Casimir bounds for Cr₃Fe as a centred triangle

Site 1 is Fe³⁺ (s = 5/2); sites 2, 3, 4 are Cr³⁺ (s = 3/2). H = Σ J Sᵢ·Sⱼ over 6 bonds (model values, cm⁻¹):
J = 20 on 2–3, 2–4, 3–4
J = 10 on 1–2, 1–3, 1–4
Bound E₀, the lowest of its 384 energies, by splitting H into solvable pieces.

Bounds are rounded outwards (lower ones down, upper ones up). Gaps come from the printed bounds.

If H is a sum of pieces, E₀ is at least the sum of their lowest eigenvalues. S(A) sums the spins on the sites A, so S(A)² = Σ s(s+1) + 2Σ Sᵢ·Sⱼ. Two such spins of sizes a and b, coupled to c (written a ⊗ b → c), have S(A)·S(B) = [c(c+1) − a(a+1) − b(b+1)]/2. Images are under the 6 symmetries generated by (3 4) and (2 3).

Minimizing each bond, E₀ ≥ −3×10×(3/2)×(5/2 + 1) − 3×20×(3/2)×(3/2 + 1) = −382.5. That would need S₂·S(1,3,4) = −5.25 − 2×3.75 = −12.75, below its minimum −9.75.

A star is a site with some of its neighbours. A linear program shares the couplings among stars:
  10 S₂·S(1,3,4) ≥ −10×(3/2)×(11/2 + 1) = −97.5; likewise S₃·S(1,2,4) and S₄·S(1,2,3)
Pairs in several pieces get their full J: 2×10 = 20 on 2–3 (and pairs equivalent by symmetry). So E₀ ≥ −3×97.5 = −292.5. No weights do better: ⟨Sᵢ·Sⱼ⟩ = −55/12 on 1–2, 1–3, 1–4; −31/12 on 2–3, 2–4, 3–4 obeys all such inequalities at this energy. But it makes S(1,2,3,4)² = 20 + 2×(−3×55/12 − 3×31/12) = −23, below its minimum 0.

Adding triangles and tetrahedra:
  5 S(1,2,3,4)² ≥ 0
  5 S(2,3,4)² ≥ 5×(1/2)×(3/2) = 3.75
Pairs in several pieces get their full J: 2×10 = 20 on 2–3. Subtract the squares' s(s+1) terms, 5×8.75 + 30×3.75 = 156.25. So E₀ ≥ 3.75 − 156.25 = −152.5. Bicliques such as S(1,2)·S(3,4) gain nothing.

S(A)², S(B)² and S(A)·S(B) commute, so mixed pieces are solvable too, bonded or not:
  10 S₁·S(2,3,4) + 10 S(2,3,4)² is least at 5/2 ⊗ 3/2 → 1: 10×(−5.25) + 10×3.75 = −15
Subtract the squares' s(s+1) terms, 30×3.75 = 112.5. So E₀ ≥ −15 − 112.5 = −127.5.

Any state's mean energy bounds E₀ from above. A collinear state with 2, 3 down frustrates 1–4, 2–3 and gives −2×45 − 2×37.5 + 37.5 + 45 = −82.5. In a coupled state Sᵢ acts as gᵢS(A) (projection theorem), with g = 1 at first. Joining A to B adds the energy K times the product S(A)·S(B), where K = Σ J gᵢgⱼ over the bonds between them:
  S₁ with S₃, 5/2 ⊗ 3/2 → 1: product (2 − 8.75 − 3.75)/2 = −5.25, K = 10, energy −52.5.
  S₂ with S₄, 3/2 ⊗ 3/2 → 0: product (0 − 3.75 − 3.75)/2 = −3.75, K = 20, energy −75.
So E₀ ≤ −52.5 − 75 = −127.5, with S = 1 carried by S(1,3).

method | certified E₀ | relative gap to −127.50
6 bonds | ≥ −382.50 | 200%
+ 16 stars | ≥ −292.50 | 129%
+ 5 triangles and tetrahedra | ≥ −152.50 | 20%
+ 3 bicliques | ≥ −152.50 | 20%
1 piece as above | ≥ −127.50 | 0
SDP, ⟨O†O⟩ ≥ 0 for O linear in the spins (2 moments, <0.1 s) | ≥ −134.38 | 5.4%
SDP, O quadratic (8 moments, <0.1 s) | ≥ −128.13 | 0.49%
collinear | ≤ −82.50 | 35%
coupled | ≤ −127.50 | 0

The bounds meet: E₀ = −127.5 cm⁻¹ exactly, and the coupled state minimizes every piece of the last split at once.